Density-matrix bounds for NaPH₂ as the Na–P bond stretches, (4e, 6o)

The model geometry is Cs, with these bond lengths in Å: Na–P 2.65; each P–H 1.44. Angles: H1–P–H2 92°, H1–P–Na 90°. From there Na–P is set to r = 2.3, 2.65, 3.2, 3.8, 4.5, 5.3 and 6.6 Å, the pieces moving rigidly. At each point H is the Coulomb Hamiltonian of 4 electrons in the 6 natural orbitals of a ¹A′ CASSCF/def2-SVP solution, with 12 inner orbitals (9 a′, 3 a″) kept full. This finite model is defined by its integrals in double precision, and its lower bounds say nothing about the continuum.

Orbitals at 2.65 Å (Cs labels; main atomic weights; outer means beyond the valence shells):
1 (a′): σ(Na–P); P 3p 75%, Na 3s 16%
2 (a′): on P; P 3p 54%, P 3s 40%
3 (a′): partly outer
4 (a″): σ*(P–H); P 3p 47%, H 1s 29%, non-valence 23%
5 (a′), 6 (a′): outer

E(r) is H's lowest singlet eigenvalue, in millihartree (mEh) from −503.580 hartree. The correlation energy will mean its depth below the restricted Hartree–Fock solution of H that is reached from Φ, the closed-shell determinant of these orbitals with most weight in that state. How do the lower bounds hold up along this path, and do MP2 or coupled cluster fall below them?

Energy bounds are rounded outwards (lower ones down, upper ones up), and MP2, CCSD and CCSD(T) energies towards E. The bounds' gaps, and the percentages that follow, come from the printed numbers.

⟨H⟩ is linear in the one- and two-electron density matrices (the moments), so its minimum under conditions that every state obeys is a lower bound, here certified in interval arithmetic. The minimizing moments are called the optimum. With annihilators a, occupations n = a†a and their total N, ⟨B†B⟩ ≥ 0 for any linear combination B of monomials aa (D), a†a† (Q) or a†a (G). For aaa (T1) or a†aa (T2), the three-electron terms cancel in ⟨B†B + BB†⟩ ≥ 0. The moments are spin-invariant, and obey the sum rules ⟨X(N − 4)⟩ = ⟨XS_z⟩ = 0 for X = 1 or a†a.

Full CI gives the trial state Ψ (¹A′), which is numerically exact, so the gaps below are the lower bounds' own slack.
r | natural occupations | weight of Φ | correlation energy | E ≤
2.3 Å | 1.98 1.96 0.02 0.02 0.02 0.01 | 0.97 | 39.5 | −21.786
2.65 Å | 1.97 1.96 0.02 0.02 0.01 0.01 | 0.97 | 39.6 | −39.491
3.2 Å | 1.96 1.92 0.08 0.02 0.01 0.01 | 0.94 | 43.8 | −31.285
3.8 Å | 1.96 1.77 0.23 0.02 0.01 0.01 | 0.87 | 55.5 | −15.559
4.5 Å | 1.96 1.48 0.52 0.02 0.01 0.01 | 0.73 | 76.7 | −4.914
5.3 Å | 1.96 1.24 0.76 0.02 0.01 0.01 | 0.61 | 99.8 | −0.745
6.6 Å | 1.96 1.07 0.93 0.02 0.01 0.01 | 0.52 | 124 | 0.691

Lower bounds, with each gap as a share of the correlation energy:
r | DQ | DQG | DQG+T1 | DQG+T1+T2
2.3 Å | −79.4 (146%) | −24.20 (6.1%) | −23.151 (3.5%) | −21.813 (0.068%)
2.65 Å | −94.5 (139%) | −41.98 (6.3%) | −40.953 (3.7%) | −39.520 (0.073%)
3.2 Å | −78.6 (108%) | −33.93 (6.0%) | −33.007 (3.9%) | −31.329 (0.10%)
3.8 Å | −59.8 (80%) | −18.40 (5.1%) | −17.313 (3.2%) | −15.602 (0.077%)
4.5 Å | −44.1 (51%) | −7.89 (3.9%) | −6.743 (2.4%) | −4.947 (0.043%)
5.3 Å | −36.8 (36%) | −3.63 (2.9%) | −2.506 (1.8%) | −0.763 (0.018%)
6.6 Å | −34.1 (28%) | −2.11 (2.3%) | −0.988 (1.4%) | 0.682 (0.0073%)
mean seconds | 0.1 | 0.2 | 0.3 | 1.3

Next is the DQG optimum, uncertified. An eigenvalue is the least value of a condition's mean square over B with coefficients of norm 1 (– if above −10⁻⁵).
r | DQG gap | largest difference from Ψ's occupations | T1 eigenvalue | T2 eigenvalue | gap closed by T1
2.3 Å | 2.414 | 0.0061 | −0.0031 | −0.0053 | 43%
2.65 Å | 2.489 | 0.0066 | −0.0033 | −0.0062 | 41%
3.2 Å | 2.645 | 0.0071 | −0.0034 | −0.0077 | 35%
3.8 Å | 2.841 | 0.0089 | −0.0029 | −0.0091 | 38%
4.5 Å | 2.976 | 0.0033 | −0.0045 | −0.013 | 39%
5.3 Å | 2.885 | 0.0076 | −0.0044 | −0.013 | 39%
6.6 Å | 2.801 | 0.0046 | −0.0036 | −0.012 | 40%

At 2.65 Å, Ψ has the leading weights |220000⟩ 0.967, |200200⟩ 0.0085, |022000⟩ 0.0046 (digits are occupations of that point's natural orbitals, in order). The DQG optimum violates T2, for example on orbitals 1 [σ(Na–P)] and 4 [σ*(P–H)]. For B = a†₄↓a₄↑a₁↑ (braces are anticommutators), {B†, B} = n₁↑n₄↑(1−n₄↓) + (1−n₁↑)(1−n₄↑)n₄↓ = n₄↓ + n₁↑n₄↑ − n₁↑n₄↓ − n₄↑n₄↓ has the rounded mean 0.0000 in Ψ, but −0.0005 in that optimum. Alone, this inequality gives E ≥ −41.93, closing 2.0% of the gap.

At 4.5 Å, where the DQG gap is largest in mEh, Ψ has the leading weights |220000⟩ 0.726, |202000⟩ 0.251, |020200⟩ 0.0066. The DQG optimum violates T2, for example on orbitals 1 [on P], 2 [σ(Na–P)], 3 [σ*(Na–P)] and 5 [outer P d]. Take B₁ = a†₂↓a₃↑a₁↑ and B₂ = a†₁↓a₅↑a₁↑.
rounded mean of | Ψ | DQG
{B₁†, B₁} = n₁↑(1−n₂↓)n₃↑ + (1−n₁↑)n₂↓(1−n₃↑) = n₂↓ − n₁↑n₂↓ + n₁↑n₃↑ − n₂↓n₃↑ | 0.2623 | 0.2557
{B₂†, B₂} = n₁↑(1−n₁↓)n₅↑ + (1−n₁↑)n₁↓(1−n₅↑) | 0.0039 | 0.0008
{B₁†, B₂} = −[n₁↑ + (1−n₁↑)]a†₁↓a†₃↑a₅↑a₂↓ = −a†₁↓a†₃↑a₅↑a₂↓ | 0.0235 | 0.0255
In the last column the cross term's size exceeds the Cauchy–Schwarz limit √(0.2557×0.0008) = 0.0143. For B = B₁ − 7B₂, ⟨B†B + BB†⟩ = 0.2557 + 49×0.0008 − 14×0.0255 = −0.0621, against 0.1244 in Ψ. Alone, this 2×2 block gives E ≥ −7.72, closing 5.7% of the gap.

That optimum also violates T1, for example on orbitals 2 [σ(Na–P)], 3 [σ*(Na–P)] and 4 [σ*(P–H)]. Take B₁ = a₄↑a₃↓a₃↑, B₂ = a₄↑a₂↓a₂↑ and B₃ = a₄↑a₃↑a₂↓.
rounded mean of | Ψ | DQG
{B₁†, B₁} = n₃↑n₃↓n₄↑ + (1−n₃↑)(1−n₃↓)(1−n₄↑) = 1 − n₃↑ − n₃↓ − n₄↑ + n₃↑n₃↓ + n₃↑n₄↑ + n₃↓n₄↑ | 0.7329 | 0.7410
{B₂†, B₂} = n₂↑n₂↓n₄↑ + (1−n₂↑)(1−n₂↓)(1−n₄↑) | 0.2597 | 0.2523
{B₃†, B₃} = n₂↓n₃↑n₄↑ + (1−n₂↓)(1−n₃↑)(1−n₄↑) | 0.0022 | 0.0025
{B₁†, B₂} = [n₄↑ + (1−n₄↑)]a†₃↑a†₃↓a₂↓a₂↑ = a†₃↑a†₃↓a₂↓a₂↑ | −0.4327 | −0.4325
{B₁†, B₃} = −[n₃↑n₄↑ − (1−n₃↑)(1−n₄↑)]a†₃↓a₂↓ = (1 − n₃↑ − n₄↑)a†₃↓a₂↓ | −0.0005 | 0.0002
{B₂†, B₃} = −[n₂↓n₄↑ − (1−n₂↓)(1−n₄↑)]a†₂↑a₃↑ = (1 − n₂↓ − n₄↑)a†₂↑a₃↑ | −0.0004 | −0.0021
For B = 3B₁ + 5B₂ + 3B₃, the last column gives ⟨B†B + BB†⟩ = 9×0.7410 + 25×0.2523 + 9×0.0025 − 30×0.4325 + 18×0.0002 − 30×0.0021 = −0.0354, against 0.1064 in Ψ. Alone, this 3×3 block gains next to nothing.

At 6.6 Å, Ψ has the leading weights |220000⟩ 0.522, |202000⟩ 0.455, |111010⟩ 0.0062. The DQG optimum violates T2, for example on orbitals 1 [on P], 2 [σ(Na–P)], 3 [σ*(Na–P)] and 5 [outer P d]. Take B₁ = a†₂↓a₃↑a₁↑ and B₂ = a†₁↓a₅↑a₁↑.
rounded mean of | Ψ | DQG
{B₁†, B₁} = n₁↑(1−n₂↓)n₃↑ + (1−n₁↑)n₂↓(1−n₃↑) = n₂↓ − n₁↑n₂↓ + n₁↑n₃↑ − n₂↓n₃↑ | 0.4628 | 0.4630
{B₂†, B₂} = n₁↑(1−n₁↓)n₅↑ + (1−n₁↑)n₁↓(1−n₅↑) | 0.0043 | 0.0008
{B₁†, B₂} = −[n₁↑ + (1−n₁↑)]a†₁↓a†₃↑a₅↑a₂↓ = −a†₁↓a†₃↑a₅↑a₂↓ | −0.0325 | −0.0351
In the last column the cross term's size exceeds the Cauchy–Schwarz limit √(0.4630×0.0008) = 0.0192. For B = B₁ + 9B₂, ⟨B†B + BB†⟩ = 0.4630 + 81×0.0008 − 18×0.0351 = −0.1040, against 0.2261 in Ψ. Alone, this 2×2 block, the better of two tried, gives E ≥ −1.99, closing 4.3% of the gap.

MP2, CCSD (iterated from the CISD amplitudes) and CCSD(T) are floating-point values for the same H, on the restricted Hartree–Fock solution that Φ relaxes to. A value below a lower bound is marked with the first rung that shows it. Unmarked values lie above E.
r | HOMO–LUMO gap (hartree) | MP2 | CCSD | CCSD(T)
2.3 Å | 0.64 | −11.3 | −21.656 | −21.731
2.65 Å | 0.65 | −28.7 | −39.363 | −39.437
3.2 Å | 0.34 | −16.8 | −30.97 | −31.181
3.8 Å | 0.24 | 6.4 | −14.82 | −15.450
4.5 Å | 0.17 | 29.6 | −3.43 | −5.20 < DQG+T1+T2
5.3 Å | 0.13 | 43.5 | 1.3 | −2.03 < DQG+T1+T2
6.6 Å | 0.09 | 43.4 | 3.1 | −1.9 < DQG+T1
CCSD(T) is below this H's exact energy at 4.5 Å, 5.3 Å and 6.6 Å, at 6.6 Å by at least 0.682 − (−1.9) = 2.582 mEh (2.1% of the correlation energy).

One point's lower bound and another's upper bound enclose E(6.6 Å) − E(2.65 Å), which the trial energies put at 40.182.
conditions | at least | at most | width over that
DQG | −2.11 − (−39.491) = 37.381 | 0.691 − (−41.98) = 42.671 | 13%
DQG+T1 | −0.988 − (−39.491) = 38.503 | 0.691 − (−40.953) = 41.644 | 7.8%
DQG+T1+T2 | 0.682 − (−39.491) = 40.173 | 0.691 − (−39.520) = 40.211 | 0.095%
DQG proves that 2.65 Å is the lowest of these points in this orbital space, whereas DQ cannot rule out 2.3 Å, 3.2 Å, 3.8 Å or 4.5 Å.